Classical Heisenberg spins on the stuffed honeycomb lattice, with J₁, J₁′, J₂ and J₃′

The infinite stuffed honeycomb lattice consists of the integer points (x, y), of type A where x − y is divisible by 3 and B elsewhere, with metric R² = x² + xy + y². Each site has a classical unit vector S in three dimensions, and H = Σ J Sᵢ·Sⱼ, counting each pair once, with couplings labelled by symmetry class.

class | R² | example | pairs per site
1 | 1 | (0,0) to (1,0), A–B | 2
1′ | 1 | (1,0) to (0,1), B–B | 1
2 | 3 | (2,0) to (0,1), B–B | 2
3′ | 4 | (−1,0) to (1,0), B–B | 1

Bound the ground-state energy per site, E₀, for (J₁, J₁′, J₂, J₃′) = (3, 1, 2, −1), (−8, 5, 7, −6), (4, −1, 2, 2) and (−8, 4, 1, −7).

Decimal bounds are rounded outwards (lower ones down, upper ones up). Gaps come from the printed bounds.

The Luttinger–Tisza method relaxes |S| = 1 on every site to ⟨|S|²⟩ = 1 on average. The energy is then a quadratic form in Fourier modes, so E₀ ≥ min λ(k), where λ is the lowest eigenvalue of Λ = ½ Σ J e^(ik·r), summed over the separations r from one sublattice to another. Here k·r = ux + vy, and the sublattices are those of (0,0), (0,1) and (1,0). The nonzero upper entries are
Λ₁₂ = (1/2)J₁(e^(i(u−v)) + e^(iv) + e^(−iu))
Λ₁₃ = (1/2)J₁(e^(iu) + e^(−iv) + e^(i(−u+v)))
Λ₂₂ = Λ₃₃ = J₂(cos(2u−v) + cos(u+v) + cos(u−2v))
Λ₂₃ = (1/2)J₁′(e^(i(u−v)) + e^(iv) + e^(−iu)) + (1/2)J₃′(e^(2iu) + e^(−2iv) + e^(i(−2u+2v)))

Symmetric points of the zone, with some exact eigenvalues, are:
k₁ = (0°, 0°): (6J₂ − 3J₁′ − 3J₃′)/2, and two more
k₂ = (120°, 0°): −3J₂/2 (×2), 0
k₃ = (120°, 60°): (J₁′ − 2J₂ − 3J₃′)/2, and two more

For (3, 1, 2, −1), in terms of each class's mean C = ⟨Sᵢ·Sⱼ⟩, the energy per site is E = 6C₁ + C₁′ + 4C₂ − C₃′ ≥ −12. A squared sum of the spins a, b, c, … of a cluster is never negative, and averaging it over the cluster's symmetry images constrains these means. Brackets give the classes of its pairs. Elaborate squares can do better than simple ones, but are listed only where they match the best bound from λ.
On the rhombus a (0,0), b (1,0), c (−1,1), d (0,1) [ab, ac, ad in class 1; bd, cd in 1′; bc in 2], L₁ = ⟨|2a + b + c + d|²⟩ = 7 + 12C₁ + 4C₁′ + 2C₂ ≥ 0.
On the sites of L₁, ⟨|a + b + c + d|²⟩ = 4 + 6C₁ + 4C₁′ + 2C₂, so L₂ = 2 + 3C₁ + 2C₁′ + C₂ ≥ 0.
On the centred triangle a (1,−1), b (−1,0), c (0,0), d (0,1) [ac, bc, cd in 1; ab, ad, bd in 2], ⟨|a + b + c + d|²⟩ = 4 + 6C₁ + 6C₂, so L₃ = 2 + 3C₁ + 3C₂ ≥ 0. So E + 29/6 = (1/6)L₁ + (1/6)L₂ + (7/6)L₃ + (1 − C₃′) ≥ 0.
In floating point, λ = −4.0356, −3, −4.9155 at the symmetric points. The least found is −4.9155, at k₃. That is weaker than the bound so far. The eigenvector at (120°, 60°) would need |S|² = (0.4710, 1.2645, 1.2645) on the sublattices.
Lyons and Kaplan fix ⟨|S|²⟩ on each type of site, so a shift of Λ’s diagonal that sums to zero costs unit spins nothing. Adding −11/10 on A and 11/20 on B lifts the least λ to −47/10, at k₁ and k₃. A grid of N steps along each reciprocal period misses at most B(2π/N)²/8, where B sums bounds on Λ's second derivatives in those phases. With B = 40/3, the grid N = 8192 (refined only where needed, in interval arithmetic) has the least λ = −47/10, and so proves E₀ ≥ −4.7001.
Collinear spins at azimuth k·r + φ on the site at r (one φ for each sublattice), with k = (120°, 60°), φ = (0°, 120°, −120°), all at polar angle 90° (as whenever none is given), have C = (−1/3, −1/3, −1/3, 1) and E = −14/3. Coplanar spins with k = (120°, 60°), φ = (0°, 120°, −120°) and polar angles (54.1°, 103.6°, 103.6°) have C = (−0.40032, −0.25961, −0.25961, 1) and E ≤ −4.6999. So −4.7001 ≤ E₀ ≤ −4.6999. Relative to the size of the upper bound, the gaps were 155% (bonds), 2.8% (squares) and 0.0043% (Lyons–Kaplan, all from the grid and rounding).

For (−8, 5, 7, −6), E = −16C₁ + 5C₁′ + 14C₂ − 6C₃′ ≥ −41.
On the rectangle a (0,−1), b (−1,0), c (1,0), d (0,1) [ab, cd in 1′; ac, bd in 2; ad, bc in 3′], ⟨|a + b − c − d|²⟩ = 4 + 4C₁′ − 4C₂ − 4C₃′, so L₄ = 1 + C₁′ − C₂ − C₃′ ≥ 0.
On the centred triangle a (1,−1), b (1,0), c (2,0), d (0,1) [ab, bc, bd in 1′; ac, ad, cd in 2], ⟨|a + b + c + d|²⟩ = 4 + 6C₁′ + 6C₂, so L₅ = 2 + 3C₁′ + 3C₂ ≥ 0.
On the sites of L₃, ⟨|a + b − c + d|²⟩ = 4 − 6C₁ + 6C₂, so L₆ = 2 − 3C₁ + 3C₂ ≥ 0. So E + 53/3 = (7/2)L₄ + (1/2)L₅ + (16/3)L₆ + (5/2)(1 − C₃′) ≥ 0.
Here λ = −9.8220, −21/2, −20.0926 at the symmetric points. The least found is −20.0926, at k₃. That is weaker than the bound so far. The eigenvector at (120°, 60°) would need |S|² = (0.22, 1.39, 1.39) on the sublattices.
Adding −29/3 on A and 29/6 on B lifts the least λ to −53/3, at k₃.
Collinear spins with k = (120°, 60°), φ = (0°, −60°, 60°) have C = (1/3, −1/3, −1/3, 1) and E = −53/3. So E₀ = −53/3. The gaps were 132% (bonds) and 0 (squares).

For (4, −1, 2, 2), E = 8C₁ − C₁′ + 4C₂ + 2C₃′ ≥ −15.
On a (0,−1), b (−1,0), c (0,0), d (1,0), e (0,1) [ac, bc, cd, ce in 1; ab, de in 1′; ad, be in 2; ae, bd in 3′], ⟨|a + b + 2c + d + e|²⟩ = 8 + 16C₁ + 4C₁′ + 4C₂ + 4C₃′, so L₇ = 2 + 4C₁ + C₁′ + C₂ + C₃′ ≥ 0.
On the sites of L₅, L₈ = ⟨|a − 2b + c + d|²⟩ = 7 − 12C₁′ + 6C₂ ≥ 0.
On the sites of L₅, ⟨|a − b + c + d|²⟩ = 4 − 6C₁′ + 6C₂, so L₉ = 2 − 3C₁′ + 3C₂ ≥ 0. So E + 35/6 = 2L₇ + (1/6)L₈ + (1/3)L₉ ≥ 0.
Here λ = −5.5270, −3, −11/2 at the symmetric points. The least found is −5.6966, at k = (37.5°, −37.5°). With B = 50/3, the grids N = 8, 64, 8192 have the least λ = −5.6731, −5.6966, −5.6966, and so prove E₀ ≥ −7.0, −5.717, −5.6967, in 0.2 s. The eigenvector there would need |S|² = (1.334, 0.833, 0.833) on the sublattices.
Adding 2/11 on A and −1/11 on B lifts the least λ to −5.6798, at k = (84.6°, 42.3°). With B = 50/3, the grid N = 8192 has the least λ = −5.6798, and so proves E₀ ≥ −5.6799, in 0.2 s.
Coplanar spins with k = (85°, 42.5°), φ = (0°, −169.3°, 169.3°) have C = (−0.48955, 0.52786, −0.07251, −0.47274) and E ≤ −5.6797. So −5.6799 ≤ E₀ ≤ −5.6797. The gaps were 164% (bonds), 2.7% (squares), 0.30% (Luttinger–Tisza) and 0.0035% (Lyons–Kaplan, all from the grid and rounding).

For (−8, 4, 1, −7), E = −16C₁ + 4C₁′ + 2C₂ − 7C₃′ ≥ −29.
On the sites of L₄, ⟨|a − b + c − d|²⟩ = 4 − 4C₁′ + 4C₂ − 4C₃′, so L₁₀ = 1 − C₁′ + C₂ − C₃′ ≥ 0.
On (0,0), (1,0), (0,1) [ab, ac in 1; bc in 1′], ⟨|2a − b − c|²⟩ = 6 − 8C₁ + 2C₁′, so L₁₁ = 3 − 4C₁ + C₁′ ≥ 0.
On the sites of L₁, L₁₂ = ⟨|b + c + d − 2a|²⟩ = 7 − 12C₁ + 4C₁′ + 2C₂ ≥ 0. So E + 53/3 = (2/3)L₁₀ + 2L₁₁ + (2/3)L₁₂ + (19/3)(1 − C₃′) ≥ 0.
Here λ = −17.7371, −3/2, −15.5570 at the symmetric points. The least found is −17.7371, at k₁. That is weaker than the bound so far. The eigenvector at (0°, 0°) would need |S|² = (1.434, 0.783, 0.783) on the sublattices.
Adding 38/9 on A and −19/9 on B lifts the least λ to −154/9, at k₁ and k₃. With B = 92/3, the grid N = 8192 has the least λ = −154/9, and so proves E₀ ≥ −17.1112.
Collinear spins with k = (0°, 0°), φ = (0°, 0°, 0°) have C = (1, 1, 1, 1) and E = −17. Coplanar spins with k = (60°, −60°), φ = (0°, 60°, −60°) and polar angles (169.5°, 150.9°, 150.9°) have C = (0.888683, 0.684637, 0.684637, 1) and E ≤ −17.1111. So −17.1112 ≤ E₀ ≤ −17.1111. The gaps were 69% (bonds), 3.2% (squares) and 0.00058% (Lyons–Kaplan, all from the grid and rounding).